A Delsarte–Yudin test of the axes through a Reed–Solomon code of length 10 and dimension 2 over GF(9) as a ground state of (1 − r²)³ on ℝP⁷⁹

N = 81 undirected axes in ℝ⁸⁰ act as classical particles. Two at an angle θ have the distance r = sin θ. The energy E sums (1 − r²)³ over all 3240 pairs, and E₀ is its minimum. The candidate is the axes through the values of all polynomials of degree below 2 over GF(9) at 9 fixed points, followed by the coefficient of degree 1, with each symbol replaced by a vertex of a regular simplex in ℝ⁸ centred at 0 and the whole vector normalized.

Bounds are rounded outwards (lower ones down, upper ones up).

Words that differ in w places have the inner product 1 − (9/80)w. Any 2 symbols determine a word, so inclusion–exclusion counts its partners as 80 at w = 9. For axes these inner products are squared.

With t = cos²θ, a pair has f(t) = t³. The zonal polynomials of ℝP⁷⁹ are P₁ = (80t − 1)/79, P₂ = (2296t² − 164t + 1)/2133, P₃ = (211904t³ − 36120t² + 1260t − 5)/177039, … Decimals are calculated from unrounded values, and then rounded.
t | partners n | f | P₁ | P₂ | P₃
1/6400 | 80 | 3.8146973×10⁻¹² | −1/80 | 2339/5120000 | −2.7135×10⁻⁵
So E/N = ½ Σ n f = 1/6553600000. The candidate's structure factors S_k = 1 + Σ n P_k are S₁ = 0, S₂ = 66339/64000, S₃ = 0.99783, so it's a 1-design. Any configuration's S_k are sums of squares, and for h = Σ c_k P_k,
2E/N = 81c₀ − h(1) + Σ n (f − h) + Σ_(k≥1) c_k S_k.
A bound needs h ≤ f and c₁, c₂, … ≥ 0.

Equality needs h to touch f at the candidate's value of t, tangentially. That takes degree 1, which the design's strength covers. At t = 1/6400, f = 3.8146973×10⁻¹² and f′ = 3/40960000, so the tangent is h = 9.0789795×10⁻¹⁰ + (7.2326660×10⁻⁸) P₁. The slack f − h = (1/3200)(t − 1/6400)²(1 + 3200t) is nonnegative on [0, 1).

Hence E₀/N ≥ (81c₀ − h(1))/2 ≈ (81 × 9.0789795×10⁻¹⁰ − 7.3234558×10⁻⁸)/2. Both slack sums vanish exactly on the candidate, so it is a ground state, and 0.000000000152587 ≤ E₀/N ≤ 0.000000000152588. Newton's products have no negative coefficient on P₁, P₂, …, so the proof works for every f with nonnegative derivatives: the candidate is universally optimal in Cohn and Kumar's sense.